Boundary terms in a cluster bound for the Hubbard model on a chain with triangles and three sites per cell at n = 1

Spin-½ electrons move on an infinite one-dimensional lattice with sites A, B and C in each cell. Each cell's bonds, with the far end's cell offset in brackets, are of four types:
  α: A–B, B–A(1)
  β: A–C, C–A(1)
  γ: B–C
  δ: C–C(1)
Coordination numbers are 4 for A, 3 for B, and 5 for C.

  H = −Σ_bonds t T_ij + Σ_sites U d_i,

with T_ij = Σ_σ (c†_iσ c_jσ + h.c.), n_i = n_i↑ + n_i↓ and d_i = n_i↑ n_i↓. Here t = 1 and U = 2. There is n = 1 electron per site, and e is the ground-state energy per site.

Take the cluster A0 B0 C0 A1 C1, with sites numbered 1 to 5 in that order. Sites are named by position, so B1 is site B of cell 1. Which equalities between the means of equivalent operators raise its lower bound on e most, once the weights of H's own terms are optimized?

Bounds are rounded outwards (lower ones down, upper ones up). Gaps and percentages come from the printed numbers.

Averaging a ground state over the lattice's symmetries keeps its energy and gives equivalent terms equal means. So if a cluster operator h has the same total coefficient, for each type of term, as one cell of H − μ Σ n_i, then 3e − 3μ = ⟨h⟩, which is at least the lowest level λ of h over all sectors of particle number and Sᶻ. Each bound has its own best μ, and a cluster's means refer to a mixture of the lowest states of h with the right density. The cluster has the bonds α 12 24, β 13 34 45, γ 23, δ 35. Equal weights give
  h = −(T_12 + T_23 + T_24 + T_35) − (2/3)(T_13 + T_34 + T_45) + (d_1 + d_3 + d_4 + d_5) + 2 d_2 − μ[0.5(n_1 + n_3 + n_4 + n_5) + n_2],
and e ≥ −1.4857 at μ ≈ 1.32. The largest sector has 100 states. Some of the means that should agree are (uncertified)
  d_1 0.211, d_4 0.160;
  d_3 0.143, d_5 0.290;
  T_12 1.397, T_24 0.871;
  T_13 0.669, T_34 0.575, T_45 0.726;
  n_1 1.026, n_4 0.991;
  n_3 0.833, n_5 1.149.
The optimized weights, at μ = 1.03, round to
  h = −0.68 T_12 − 1.32 T_24 − 0.69 T_13 − 0.64 T_34 − 0.67 T_45 − T_23 − T_35 + 0.7 d_1 + 1.3 d_4 + 2 d_2 + 1.05 d_3 + 0.95 d_5 − 0.2 n_1 − 0.83 n_4 − 1.03 n_2 − 0.93 n_3 − 0.1 n_5.
With 0, 1, 2, … electrons the lowest levels are about 0.00, −3.39, −6.46, −6.93, −7.32, −7.381, −7.337, −6.11, −4.70, −2.64, −0.18. The proved minimum gives e ≥ [−7.3814 + 1.03 × 3]/3 ≥ −1.4305. A separate certificate, not shown, has less rounded coefficients, and its own minimum over all particle numbers gives −1.4300.

Upper bounds come from trial states. Uncorrelated sites, filled at random so as to minimize just the on-site terms, have energy 0. A Hartree–Fock state with no appreciable local spins and about equal densities on equivalent sites gives e ≤ −1.0911. Matrix-product states of bond dimension 16, 40 and 100 give e ≤ −1.0796, −1.1173 and −1.1333. A gap is the distance from a lower bound to −1.1333, relative to the energy 1.1333 gained over the uncorrelated sites.

If operators F and G are equivalent in the lattice, a multiple of F − G may be added to h, and the best one forces ⟨F⟩ = ⟨G⟩. We write S_i for the spin at i, X_ij = Σ_σ (c†_iσ c_jσ + h.c.) n_i,−σ, S_ij = ½ c†_i σ c_j + h.c. (σ being the Pauli matrices) and R_kij = c†_k↑ c†_k↓ (c_i↓ c_j↑ + c_j↓ c_i↑) + h.c. For the five types of operator whose means disagree most, among simple ones on up to three orbitals, imposing just the most violated relation gives
  X_43 − X_13, with mean 0.165: e ≥ −1.4148;
  n_1 T_34 − n_4 T_13, with mean 0.138: e ≥ −1.4184;
  S_4·S_13 − S_1·S_34, with mean 0.129: e ≥ −1.4164;
  R_134 − R_413, with mean 0.117: e ≥ −1.4219;
  X_34 − X_31, with mean 0.093: e ≥ −1.4225.
Each step below makes such trials and keeps the best, reoptimizing all coefficients. An arrow is a translation, and ~ another symmetry.
step | F | G | their sites | ⟨F⟩, ⟨G⟩ before | both after | lower bound | its rise as a share of the starting gap
1 | X_43 | X_13 | A1 C0 ~ A0 C0 | 0.371, 0.206 | 0.340 | −1.4148 | 5.1%
2 | X_34 | X_31 | C0 A1 ~ C0 A0 | 0.360, 0.261 | 0.306 | −1.4112 | 1.2%
3 | X_31 | X_54 | C0 A0 → C1 A1 | 0.306, 0.263 | 0.296 | −1.4101 | 0.4%
4 | X_42 | X_12 | A1 B0 ~ A0 B0 | 0.582, 0.551 | 0.567 | −1.4094 | 0.2%
5 | S_1·S_23 | S_4·S_23 | A0 B0 C0 ~ A1 B0 C0 | −0.122, −0.147 | −0.136 | −1.4088 | 0.2%
6 | S_4·S_13 | S_1·S_34 | A1 A0 C0 ~ A0 C0 A1 | 0.074, 0.043 | 0.063 | −1.4081 | 0.2%
7 | X_41 | X_14 | A1 A0 ~ A0 A1 | −0.153, −0.176 | −0.158 | −1.4079 | 0.1%
8 | X_53 | X_35 | C1 C0 ~ C0 C1 | 0.714, 0.699 | 0.711 | −1.4077 | 0.1%
9 | R_134 | R_413 | A0 C0 A1 ~ A1 A0 C0 | −0.047, −0.063 | −0.058 | −1.4076 | 0.03%
10 | n_2 T_34 | n_2 T_13 | B0 C0 A1 ~ B0 A0 C0 | 0.445, 0.430 | 0.435 | −1.4075 | 0.03%

Optimizing the weights of H's terms imposes 7 relations and gives −1.4300. Whole families, with P_ij = c†_i↑ c†_i↓ c_j↓ c_j↑ + h.c. and Y_ij = Σ_σ (c†_iσ c_jσ + h.c.)(n_i,−σ − n_j,−σ)², add to that:
family | more relations | lower bound | share of that gap closed
+ X_ij | 8 | −1.4092 | 7.0%
+ S_k·S_ij | 6 | −1.4135 | 5.6%
+ n_k T_ij | 6 | −1.4143 | 5.3%
+ R_kij | 6 | −1.4159 | 4.8%
+ n_k S_i·S_j | 6 | −1.4164 | 4.6%
+ d_k T_ij | 6 | −1.4185 | 3.9%
+ d_k S_i·S_j | 6 | −1.4199 | 3.4%
+ n_i d_j | 8 | −1.4221 | 2.7%
+ d_i d_j | 3 | −1.4226 | 2.5%
+ S_i·S_j | 3 | −1.4241 | 2.0%
+ P_ij | 3 | −1.4254 | 1.6%
+ Y_ij | 3 | −1.4266 | 1.1%
+ n_i n_j | 3 | −1.4284 | 0.5%
+ n_k n_i n_j | 1 | −1.4294 | 0.2%
+ the families on up to two orbitals together | 31 | −1.4083 | 7.3%
+ the families on up to three orbitals together | 68 | −1.4060 | 8.1%
The first eight families' largest mismatches at the optimized weights are X_43 0.371 against X_13 0.206; S_4·S_13 0.099 against S_1·S_34 −0.030; n_1 T_34 0.579 against n_4 T_13 0.441; R_134 0.0003 against R_413 −0.117; n_1 S_2·S_4 −0.178 against n_4 S_1·S_2 −0.248; d_1 T_34 0.110 against d_4 T_13 0.047; d_3 S_2·S_4 −0.017 against d_3 S_1·S_2 −0.039; n_3 d_1 0.130 against n_3 d_4 0.108.
The last row took 1 s from a warm start, and the ten chosen relations reach 94% of its gain over their starting point.

The gap 0.2727 of the best bound splits among the terms of H by the difference of their uncertified means:
term | coefficient per site | mean in the bound | in the best trial state | part of the gap
d_i on A | 2/3 | 0.189 | 0.196 | 0.005
d_i on B | 2/3 | 0.196 | 0.208 | 0.008
d_i on C | 2/3 | 0.217 | 0.187 | −0.020
T_ij on α bonds | −2/3 | 1.190 | 0.940 | 0.167
T_ij on β bonds | −2/3 | 0.565 | 0.614 | −0.033
T_ij on γ bonds | −1/3 | 0.496 | 0.635 | −0.046
T_ij on δ bonds | −1/3 | 1.417 | 0.840 | 0.192

Result: −1.4060 ≤ e ≤ −1.1333, a gap of 24%. The lower bound comes from adding the families on up to three orbitals together, by a separate certificate that is not shown. The best mean-field energy found, −1.0911, is too high by 0.0422 to 0.3149.